What does it cost to align the spins of Pm³⁺?

The promethium ion Pm³⁺ has 58 electrons and a fixed nucleus, with H = Σᵢ(−½∇ᵢ² − 61/rᵢ) + W (continuum, nonrelativistic, atomic units), where W sums 1/rᵢⱼ over 1653 pairs. Bound the lowest energy E(S) at total spin S = 0, 4, 9, 13, 17, 22, 24, 28 and 29, and compare it with the ground state's, E₀.

Bounds, including those on the percentage cost of full polarization, are rounded outwards (lower ones down, upper ones up). Gaps and percentages come from the printed numbers.

The Hartree–Fock determinant [Xe] 4f⁴ ⁵I gives E₀ ≤ −9653. A multiplet of spin S or more has a component with 29 + S electrons up and 29 − S down, which fill levels separately. Without W, shell n holds n² of each at −1860.5/n²:

S | up, by shell | down, by shell | Σ 1/(2n²) | E(S) ≥
0 | 1 + 4 + 9 + 15 | 1 + 4 + 9 + 15 | 63/16 | −14652
4 | 1 + 4 + 9 + 16 + 3 | 1 + 4 + 9 + 11 | 3123/800 | −14526
9 | 1 + 4 + 9 + 16 + 8 | 1 + 4 + 9 + 6 | 1539/400 | −14317
13 | 1 + 4 + 9 + 16 + 12 | 1 + 4 + 9 + 2 | 1521/400 | −14150
17 | 1 + 4 + 9 + 16 + 16 | 1 + 4 + 7 | 1669/450 | −13801
22 | 1 + 4 + 9 + 16 + 21 | 1 + 4 + 2 | 1589/450 | −13140
24 | 1 + 4 + 9 + 16 + 23 | 1 + 4 | 173/50 | −12875
28 | 1 + 4 + 9 + 16 + 25 + 2 | 1 | 109/36 | −11267
29 | 1 + 4 + 9 + 16 + 25 + 3 | 0 | 61/24 | −9458

This already excludes S = 29 for the ground state. Smearing the 58 electrons to Gaussians of width s lowers their repulsion, and their difference from a screening charge (charges q shaped like exp(−r²/a²)) has a positive Coulomb energy. Dropping that square gives Onsager's inequality W ≥ Σᵢu(rᵢ) − D, with u(r) = maxₛ[Σq erf(r/√(a² + s²))/r − 1/(√(2π)s)] and D = ΣΣqq′/√(π(a² + a′²)). That leaves independent electrons, whose lowest levels we add up. In −½∇² − 61/r + u with no condition on the spin, (q, a) = (3.7, 0.035), (13.9, 0.13), (20.8, 0.37), (19, 0.97) gives D ≤ 3676.27 and, per electron, the lower bounds 1s² −1586.61, 2s² −254.68, 2p⁶ −243.06, 3s² −57.81, 3p⁶ −52.45, 3d¹⁰ −42.19, 4s² −13.05, 4p⁶ −10.93, 4d¹⁰ −7.09, 5s² −3.00, 4f⁴ −2.37, 5p⁶ −2.37, so E₀ ≥ −6185.44 − 3676.27 ≥ −9862.

Refitting the screening for each S, and taking a determinant of that spin, brackets each excitation energy:

S | determinant | E(S) ≤ | E(S) ≥ | E(S) − E₀
0 | [Xe] 4f² 6s² | −9651 | −9862 | 0 to 211
4 | [Kr] 4d¹⁰ 4f⁶ 5s² 5p⁴ | −9652 | −9862 | 0 to 210
9 | [Kr] 4d⁷ 4f⁷ 5s 5p³ 5d⁴ | −9637 | −9844 | 0 to 225
13 | [Ar] 3d¹⁰ 4s² 4p⁴ 4d⁵ 4f⁷ 5s 5p³ 5d⁵ 6s 6p² | −9607 | −9808 | 0 to 255
17 | [Ar] 3d⁸ 4s 4p³ 4d⁵ 4f⁷ 5s 5p³ 5d⁵ 5f³ 6s 6p³ | −9496 | −9686 | 0 to 366
22 | [Ne] 3s² 3p⁴ 3d⁵ 4s 4p³ 4d⁵ 4f⁷ 5s 5p³ 5d⁵ 5f⁷ 6s 6p³ 6d | −9230 | −9400 | 253 to 632
24 | [Ne] 3s 3p³ 3d⁵ 4s 4p³ 4d⁵ 4f⁷ 5s 5p³ 5d⁵ 5f⁷ 6s 6p³ 6d³ | −9097 | −9257 | 396 to 765
28 | 1s² 2s 2p³ 3s 3p³ 3d⁵ 4s 4p³ 4d⁵ 4f⁷ 5s 5p³ 5d⁵ 5f⁷ 5g 6s 6p³ 6d⁵ 7s | −7995 | −8116 | 1537 to 1867
29 | 1s 2s 2p³ 3s 3p³ 3d⁵ 4s 4p³ 4d⁵ 4f⁷ 5s 5p³ 5d⁵ 5f⁷ 5g² 6s 6p³ 6d⁵ 7s | −6350 | −6449 | 3204 to 3512

Here are the certificates for four of these rows. For S = 17, (q, a) = (3.5, 0.034), (11.9, 0.12), (21.3, 0.35), (20, 1.2) and D ≤ 3326.70 (the unrounded sum of self-energies near 144, 471, 517, 133 and cross terms near 377, 239, 65.8, 773, 223, 385). For S = 22, (q, a) = (2.7, 0.03), (9.8, 0.1), (20.8, 0.34), (23.8, 1.2) and D ≤ 3023.53 (the unrounded sum of self-energies near 96.9, 383, 508, 188 and cross terms near 286, 186, 60.4, 649, 219, 448). For S = 28, (q, a) = (2.8, 0.032), (8.2, 0.13), (21.4, 0.39), (25, 1.3) and D ≤ 2494.89 (the unrounded sum of self-energies near 97.7, 206, 468, 192 and cross terms near 194, 173, 60.7, 482, 177, 445). For S = 29, (q, a) = (3, 0.049), (10.7, 0.17), (20, 0.46), (23.3, 1.3) and D ≤ 2355.45 (the unrounded sum of self-energies near 73.3, 269, 347, 167 and cross terms near 205, 146, 60.6, 492, 215, 381). Lower bounds on the filled levels:

subshell | S = 17 | S = 22 | S = 28 | S = 29
1s | 1↑ 1↓ −1597.14 | 1↑ 1↓ −1610.98 | 1↑ 1↓ −1654.94 | 1↑ −1680.38
2s | 1↑ 1↓ −264.76 | 1↑ 1↓ −276.87 | 1↑ −304.64 | 1↑ −313.46
2p | 3↑ 3↓ −253.31 | 3↑ 3↓ −265.85 | 3↑ −296.75 | 3↑ −307.36
3s | 1↑ 1↓ −65.52 | 1↑ 1↓ −73.16 | 1↑ −85.79 | 1↑ −88.97
3p | 3↑ 3↓ −60.33 | 3↑ 1↓ −68.32 | 3↑ −81.90 | 3↑ −85.48
3d | 5↑ 3↓ −50.55 | 5↑ −59.45 | 5↑ −74.87 | 5↑ −78.60
4s | 1↑ −18.01 | 1↑ −21.25 | 1↑ −26.34 | 1↑ −27.51
4p | 3↑ −15.86 | 3↑ −19.12 | 3↑ −24.40 | 3↑ −25.69
4d | 5↑ −11.94 | 5↑ −15.26 | 5↑ −20.83 | 5↑ −22.13
4f | 7↑ −6.97 | 7↑ −10.36 | 7↑ −15.85 | 7↑ −17.05
5s | 1↑ −5.12 | 1↑ −6.05 | 1↑ −7.91 | 1↑ −8.26
5p | 3↑ −4.30 | 3↑ −5.17 | 3↑ −7.02 | 3↑ −7.40
5d | 5↑ −2.91 | 5↑ −3.64 | 5↑ −5.40 | 5↑ −5.75
5f | 3↑ −1.43 | 7↑ −1.86 | 7↑ −3.26 | 7↑ −3.53
5g | empty | empty | 1↑ −0.92 | 2↑ −1.07
6s | 1↑ −1.80 | 1↑ −1.87 | 1↑ −2.27 | 1↑ −2.48
6p | 3↑ −1.54 | 3↑ −1.59 | 3↑ −1.94 | 3↑ −2.15
6d | empty | 1↑ −1.15 | 5↑ −1.38 | 5↑ −1.56
7s | empty | empty | 1↑ −0.97 | 1↑ −1.09

So E(17) ≥ −6358.44 − 3326.70 ≥ −9686, E(22) ≥ −6375.65 − 3023.53 ≥ −9400, E(28) ≥ −5620.92 − 2494.89 ≥ −8116 and E(29) ≥ −4092.79 − 2355.45 ≥ −6449. As −9400 > −9653, every ground state of Pm³⁺ has S ≤ 21. S = 17 is not excluded: its determinant is 157 above the best one, but its gap is 190. Between neighbouring rows the bounds prove E(17) < E(22), E(24) < E(28) and E(28) < E(29).

Each gap, split by evaluating the steps in the determinant, against its exchange energy X (uncertified):

S | gap | smearing loss | dropped square | the rest | X | gap/X
0 | 211 | 90 | 117 | 4 | 215 | 0.98
4 | 210 | 90 | 117 | 3 | 218 | 0.96
9 | 207 | 89 | 115 | 3 | 218 | 0.95
13 | 201 | 86 | 112 | 3 | 217 | 0.93
17 | 190 | 81 | 106 | 3 | 212 | 0.90
22 | 170 | 72 | 96 | 2 | 205 | 0.83
24 | 160 | 67 | 91 | 2 | 204 | 0.78
28 | 121 | 49 | 71 | 1 | 187 | 0.65
29 | 99 | 36 | 62 | 1 | 172 | 0.58

From S = 0 to 29 the antiparallel pairs, which no Fermi hole keeps apart, go from 841 to 0, and the smearing loss from 42% to 21% of X. Full polarization costs between 33.1% and 35.7% of the total binding energy.